Rydberg blockade on a king's graph with vacancies (17 atoms), at detuning Δ = 3

17 atoms sit on a square grid of spacing 1 (dots are empty):
  .  .  1  2  3  .
  4  5  6  7  8  9
 10  .  .  . 11 12
 13 14 15 16 17  .
A radius of 1.6 blockades 33 pairs. No such pair may be doubly excited. In units of half the Rabi frequency, H = −Σ σˣᵢ − Δk on the allowed configurations, where k counts excited atoms and Δ = 3. Bound the lowest energy E₀.

Bounds, including those on Hψ/ψ, ⟨k⟩ and the cliques' levels, are rounded outwards (lower ones down, upper ones up) unless marked ≈. Widths come from the printed bounds.

Keeping the blockade only inside the cliques {1,2,6,7}, {3,8,9}, {4,5,10}, {11,12,17}, {13,14}, {15,16} enlarges the space, which can only lower the energy. Each clique is then a superatom whose drive grows as √size, with lowest level −(3 + √(9 + 4×4))/2 = −4, −(3 + √(9 + 4×3))/2 > −3.792 and −(3 + √(9 + 4×2))/2 > −3.562, so E₀ ≥ −4 − 3×3.792 − 2×3.562 = −22.5.

Off-diagonal elements are ≤ 0, so E₀ ≥ min Hψ/ψ for any ψ > 0 (Barta). The N(k) configurations with k excitations leave at most F(k) atoms free to be excited. Take ψ = 1.1ᵏ. Then Hψ/ψ (last column) is lowest for an excited set that leaves the most free:
k | N | such a set | its free atoms | F | −k/1.1 − 3k − 1.1F ≥
0 | 1 | {} | {1…17} | 17 | −18.7
1 | 17 | {4} | {1,2,3,6,7,8,9,11…17} | 14 | −19.31
2 | 103 | {4,13} | {1,2,3,6,7,8,9,11,12,15,16,17} | 12 | −21.02
3 | 275 | {4,13,15} | {1,2,3,6,7,8,9,11,12,17} | 10 | −22.73
4 | 323 | {4,13,15,17} | {1,2,3,6,7,8,9} | 7 | −23.34
5 | 146 | {4,9,13,15,17} | {1,2,6,7} | 4 | −23.95
6 | 18 | {1,3,4,11,13,15} | {} | 0 | −23.46
So this ψ gives E₀ ≥ −23.95. From above, ψ = 3.1ᵏ weights the rows by N×9.61ᵏ, mostly k = 4 (9.4%), k = 5 (41.0%) and k = 6 (48.6%). The unrounded weights give ⟨k⟩ ≥ 5.374, so E₀ ≤ −(3 + 2/3.1)⟨k⟩ ≤ −19.58.

Now let ψ be any function of k. Barta gives E₀ ≥ −23.55 if every ratio r(k) = ψ(k+1)/ψ(k) has F(k)r(k) ≤ 23.55 − 3k − k/r(k−1). Rounding each down:
  r(0) = 23.55/17 → 1.385
  r(1) = (23.55 − 3 − 1/1.385)/14 → 1.416
  r(2) = (23.55 − 6 − 2/1.416)/12 → 1.344
  r(3) = (23.55 − 9 − 3/1.344)/10 → 1.231
  r(4) = (23.55 − 12 − 4/1.231)/7 → 1.185
  r(5) = (23.55 − 15 − 5/1.185)/4 → 1.082
and finally 23.55 − 18 − 6/1.082 ≈ 0.0047 ≥ 0. This is a tridiagonal eigenproblem with squared off-diagonals (k+1)F(k) = 17, 28, 36, 40, 35, 24. Rayleigh's upper bound replaces F(k) by its mean (k+1)N(k+1)/N(k), giving 17, 2²×103/17 ≈ 24.2, 3²×275/103 ≈ 24.0, 4²×323/275 ≈ 18.8, 5²×146/323 ≈ 11.3, 6²×18/146 ≈ 4.44.

Barta's and Rayleigh's bounds, each optimized separately, with parameters counted after symmetry and widths relative to the 2.855 that driving provably gains below −18:
  ψ(k), from the two tridiagonal eigenvalues (6 parameters): [−23.5458, −19.6829], 135%
  a factor per excited atom (16 parameters): [−22.1688, −20.7469], 50%
  × a function of k (21 parameters): [−21.9135, −20.7490], 41%
  × a factor per free atom (35 parameters, 0.4 s): [−21.1053, −20.8378], 9.4%
  × pair factors at distance 2 in the blockade graph (53 parameters, 0.4 s): [−21.0767, −20.8392], 8.3%
  eigenvector (all 883 configurations): [−20.8551, −20.8550]

With 53 parameters, the ψ found by minimizing ⟨H⟩ has min Hψ/ψ ≈ −24.69, while Barta's best ψ has ⟨H⟩ ≈ −20.73.

Eigenvectors also give E₀ ≥ −19.5503 at Δ = 2.75 and −22.1819 at 3.25. By concavity in Δ, the ground state's ⟨k⟩ lies between 4(20.855 − 19.5503) = 5.2188 and 4(22.1819 − 20.855) = 5.3076. So a measurement finds one of the 18 maximum independent sets with probability ≥ ⟨k⟩ − 5 ≥ 0.2188 (numerically 0.46).